Moment hierarchy for the spin-1/2 anisotropic XY model in a field on a modulated honeycomb lattice, J = (−1, 1), η = 0.25, h = 1

Spins 1/2 with Pauli matrices X, Y, Z sit on an infinite honeycomb lattice with a periodic pattern of couplings. Its 2D cell has six sites (A1 to A3, B, C1, C2), and B(0,−1) is B shifted by (0,−1) cells. Each cell's nine bonds form two symmetry classes:
class 1, J₁ = −1: A1–B, A2–B(0,−1), A3–B (making three-arm stars)
class 2, J₂ = 1: A1–C1, A1–C2(1,0), A2–C1, A2–C2, A3–C1(−1,1), A3–C2 (making a connected net)
H = Σ J (XᵢXⱼ + η YᵢYⱼ) − h Σ Zᵢ counts each bond once, with η = 0.25 and h = 1. Bound the ground-state energy per site, e.

Bounds and proved ranges are rounded outwards (lower ends down, upper ends up), and a tiny safety margin can shift even round values. Gaps and percentages come from the printed numbers.

Let x₁, x₂ be the means of ⟨XX⟩ over each class, y₁, y₂ those of ⟨YY⟩ over each class and m(A), m(B), m(C) those of ⟨Z⟩ over each letter's sites. Then e = −0.5 x₁ + x₂ − 0.125 y₁ + 0.25 y₂ − 0.5 m(A) − (1/6)m(B) − (1/3)m(C). Let each bond take the field (1/3)|J| from an A site, (1/3)|J| from a B site and (1/3)|J| from a C site. One bond splits into blocks with ZZ = −1 and 1, with levels −1.25, 1.25, ±√(0.75² + (2/3)²). Term by term, e ≥ −(3/2) × 1.25 = −1.8750.

Any state bounds e from above. These repeat a unit along the given cell vectors, perhaps with commuting or disjoint gates on top, so that interval arithmetic can evaluate them on the infinite lattice.
optimized unit | repeated by | e ≤
six unentangled spins | (1,0) (0,1) | −1.6666
six spins with 9 commuting gates exp(−iθSᶻSᶻ), one a bond, in local axes | (1,0) (0,1) | −1.6702
one 16-site and one 8-site cluster | (2,0) (0,2) | −1.6693
one 16-site and one 8-site cluster joined by six 4-site gates | (2,0) (0,2) | −1.6704

The matrix ⟨P†Q⟩ over any list of operators is positive semidefinite in every state. A ground state averaged over symmetries keeps its energy, so entries can be equated under translations and 6 point operations, and many vanish or coincide by spin symmetries and time reversal. Optimizing over the remaining entries, or moments, is a semidefinite program, whose dual certificate is verified in interval arithmetic. Lists are centred on A1, B and C1, with 1 included, and reach is the sum of an operator's sites' distances from the centre, in bonds. For example, with A1, B, C1, C2(1,0) as sites 0 to 3, the matrix's real part includes
P \ Q | X₀ | X₁ | X₂ | iZ₀Y₂ | iZ₀Y₃
X₀ | 1 | x₁ | x₂ | y₂ | y₂
X₁ | x₁ | 1 | ⟨X₁X₂⟩ | 0 | 0
X₂ | x₂ | ⟨X₁X₂⟩ | 1 | −⟨Z₀Z₂⟩ | 0
iZ₀Y₂ | y₂ | 0 | −⟨Z₀Z₂⟩ | 1 | ⟨Y₂Y₃⟩
iZ₀Y₃ | y₂ | 0 | 0 | ⟨Y₂Y₃⟩ | 1

rung | operators added (how many at each centre) | moments | e ≥ | relative gap to −1.6704 | seconds
1 | X, Y, Z to reach 1 (12+12+12); H's own bond strings to reach 1 (6+6+6) | 33 | −1.7145 | 2.6% | <0.1
2 | X, Y, Z to reach 2 (30+30+30); H's own bond strings to reach 3 (18+18+18) | 197 | −1.7145 | 2.6% | <0.1
3 | other Pauli strings on bonds to reach 1 (21+21+21) | 293 | −1.6775 | 0.43% | 0.1
4 | products of spins two steps apart to reach 2 (81+81+81) | 835 | −1.6722 | 0.11% | 0.7
5 | three-spin products to reach 2 (81+81+81) | 919 | −1.6715 | 0.066% | 1
6 | H's own bond strings to reach 5 (42+42+42); other Pauli strings on bonds to reach 3 (63+63+63); three-spin products to reach 3 (243+243+243) | 3757 | −1.6706 | 0.012% | 22
Three-spin products live on connected triples.

Starting from rung 5's −1.6715, each group of operators is either dropped or extended by one shell, and the extensions' gains were used to choose rung 6:
operators | e ≥ if dropped | next reach (how many) | moments | e ≥ if extended
X, Y, Z | −1.6716 | 3 (57+57+57) | 1767 | −1.6714
H's own bond strings | −1.6727 | 5 (42+42+42) | 1866 | −1.6708
other Pauli strings on bonds | −1.6717 | 3 (63+63+63) | 1870 | −1.6710
products of spins two steps apart | −1.6731 | not run | – | –
three-spin products | −1.6722 | 3 (243+243+243) | 2620 | −1.6708
Dropping products of spins two steps apart costs most, 0.0016 or 145% of that rung's gap. Adding other Pauli strings on bonds gained 0.037 at first, but only 0.0002 of that is lost by dropping them now.

Rung 6 raises the −1.8750 found by hand to −1.6706, with a separate certificate that isn't printed. So −1.6706 ≤ e ≤ −1.6704. Diagonalizing 12 sites with periods (1,0) (1,−2) gives an uncertified −1.6705. Minimizing and maximizing a mean under rung 5 and e ≤ −1.6704 bounds it too.
symmetry-averaged mean | rung 6, uncertified | best trial state | proved range
x₁ | 0.890 | 0.890 | 0.861 to 0.911
x₂ | −0.890 | −0.890 | −0.907 to −0.867
y₁ | 0.038 | 0.036 | not run
y₂ | −0.038 | −0.036 | not run
m(A) | 0.321 | 0.322 | not run
m(B) | 0.321 | 0.322 | not run
m(C) | 0.321 | 0.322 | 0.280 to 0.370
XX on A1–A2 (2 steps) | 0.892 | not run | 0.864 to 0.913
XX on A1–A3 (2 steps) | 0.892 | not run | 0.864 to 0.913
XX on A1–C2 (3 steps) | −0.892 | not run | −0.910 to −0.868
XX on A1–B(1,−1) (3 steps) | 0.892 | not run | not run
XX on A1–A1(1,0) (4 steps) | 0.893 | not run | not run

At other values of h, rung 5 and a state with commuting gates, its repeating unit and angles chosen afresh for each row, give these bounds, beside some of the rung's uncertified means:
h | e ≥ | e ≤ | relative gap | m(A) | m(B) | m(C) | XX on A1–A2
0.25 | −1.5224 | −1.5214 | 0.066% | 0.08 | 0.08 | 0.08 | 0.98
0.5 | −1.5518 | −1.5508 | 0.064% | 0.16 | 0.16 | 0.16 | 0.96
0.75 | −1.6012 | −1.6003 | 0.056% | 0.24 | 0.24 | 0.24 | 0.94
1.25 | −1.7636 | −1.7615 | 0.12% | 0.41 | 0.41 | 0.41 | 0.83
1.5 | −1.8751 | −1.8749 | 0.011% | 0.50 | 0.50 | 0.50 | 0.75
2 | −2.1900 | −2.1738 | 0.75% | 0.75 | 0.75 | 0.75 | 0.46